Ground-state phase diagram of the 4-state Potts model on the triangular bilayer

The infinite triangular bilayer consists of the integer points (x, y, z) with z = 0 or 1, with metric R² = x² + xy + y² + z². Each site has one of 4 colours s, and H = Σ J δ(sᵢ, sⱼ), counting each pair once, with couplings labelled by symmetry class.

class | R² | example | pairs per site
1 | 1 | (0,0,0) to (1,0,0), Δz = 0 | 3
1′ | 1 | (0,0,0) to (0,0,1), Δz = ±1 | 1/2
3 | 3 | (0,0,0) to (1,1,0) | 3

Bound the ground-state energy per site, E₀, for all real J₁, J₁′ and J₃.

With spatial averages P = ⟨δ(sᵢ, sⱼ)⟩, the energy per site is E = 3J₁P₁ + (1/2)J₁′P₁′ + 3J₃P₃. An inequality that holds in every state of a small cluster can be averaged over all the cluster's symmetry images. That makes it a linear constraint on these moments in any configuration, periodic or not. Below, a, b, c, … are the values on a cluster's sites, in order, and brackets give the classes of their pairs.

On the triangle a (0,0,0), b (1,0,0), c (1,1,0) [ab, bc in class 1; ac in 3], weights 1, −1, 1 give ⟨Σ N²⟩ = 3 − 4P₁ + 2P₃ ≥ 1, or L₁ = 1 − 2P₁ + P₃ ≥ 0. Here N is the total weight of the sites of one colour, and 4 integers with a given sum have the least Σ N² when as equal as possible.
On the centred triangle a (1,−1,0), b (−1,0,0), c (0,0,0), d (0,1,0) [ac, bc, cd in 1; ab, ad, bd in 3], weights 1, 1, −1, 1 give ⟨Σ N²⟩ = 4 − 6P₁ + 6P₃ ≥ 1+1, or L₂ = 1 − 3P₁ + 3P₃ ≥ 0.

These, with the obvious P₁ ≥ 0, P₁′ ≥ 0, 1 − P₁′ ≥ 0, P₃ ≥ 0 and 1 − P₃ ≥ 0, enclose a polytope with 10 vertices. As E is linear, its least value at a vertex bounds E₀ from below.

vertex | k with Lₖ = 0 | P₁ | P₁′ | P₃ | E
I | 1 | 1 | 1 | 1 | (6J₁ + J₁′ + 6J₃)/2
II | 1 | 1 | 0 | 1 | 3J₁ + 3J₃
III | 2 | 1/3 | 1 | 0 | (2J₁ + J₁′)/2
IV | 2 | 1/3 | 0 | 0 | J₁
V | – | 0 | 1 | 1 | (J₁′ + 6J₃)/2
VI | – | 0 | 0 | 1 | 3J₃
VII | 1, 2 | 2/3 | 1 | 1/3 | (4J₁ + J₁′ + 2J₃)/2
VIII | 1, 2 | 2/3 | 0 | 1/3 | 2J₁ + J₃
IX | – | 0 | 1 | 0 | J₁′/2
X | – | 0 | 0 | 0 | 0

Periodic structures realize these:
I: colour 1 everywhere.
II: colour 1 where z ≡ 0 mod 2; otherwise colour 2 (2-site cell).
III: colour 1 where y ≡ 0 mod 3; colour 2 for 2; otherwise colour 3 (6-site cell).
IV: colour 1 where y + z ≡ 0 mod 3; colour 2 for 2; otherwise colour 3 (6-site cell).
V: colour 1 where x − y ≡ 0 mod 3; colour 2 for 2; otherwise colour 3 (6-site cell).
VI: colour 1 at (0,1,1); colour 2 at (0,0,0); colour 3 at (1,0,0), (0,0,1); otherwise colour 4, with periods (1,1,0), (−1,2,0) (6-site cell).
VII: colour 1 where y ≡ 0, 1 mod 4; otherwise colour 2 (8-site cell).
VIII: colour 1 where y + 2z ≡ 0, 1 mod 4; otherwise colour 2 (8-site cell).
IX: colour 1 at (0,0,0), (0,0,1); colour 2 at (1,1,0), (1,1,1); colour 3 at (0,1,0), (0,1,1); otherwise colour 4, with periods (2,0,0), (0,2,0) (8-site cell).
X: colour 1 at (0,0,0), (0,1,1); colour 2 at (0,1,0), (0,0,1); colour 3 at (1,1,0), (1,0,1); otherwise colour 4, with periods (2,0,0), (0,2,0) (8-site cell).

As all 10 are realized, the bound is always exact. A realized vertex is a ground state wherever no adjacent vertex (in brackets) is lower, for example:
IV: J₁′ ≥ 0 (III), J₁ + J₃ ≥ 0 (VIII), J₁ ≤ 0 (X).
V: J₁ ≥ 0 (I), J₁′ ≤ 0 (VI), J₃ ≤ 0 (IX).
VI: J₁ ≥ 0 (II), J₁′ ≥ 0 (V), J₃ ≤ 0 (X).
VII: J₁ + 2J₃ ≥ 0 (I), J₁ + J₃ ≤ 0 (III), J₁′ ≤ 0 (VIII).
VIII: J₁ + 2J₃ ≥ 0 (II), J₁ + J₃ ≤ 0 (IV), J₁′ ≥ 0 (VII).
IX: J₁ ≥ 0 (III), J₃ ≥ 0 (V), J₁′ ≤ 0 (X).
X: J₁ ≥ 0 (IV), J₃ ≥ 0 (VI), J₁′ ≥ 0 (IX).

The last table starts from the box in which each moment has its own range, and admits the Lₖ by cluster size. It counts the region's vertices and those that a structure realizes. The searches whose results were kept took under 0.01 s, with candidate clusters and inequalities already listed.

inequalities | vertices | realized | relative volume
none | 8 | 6 | 1.38
up to 3 sites | 8 | 6 | 1.04
up to 4 sites | 10 | 10 | 1.00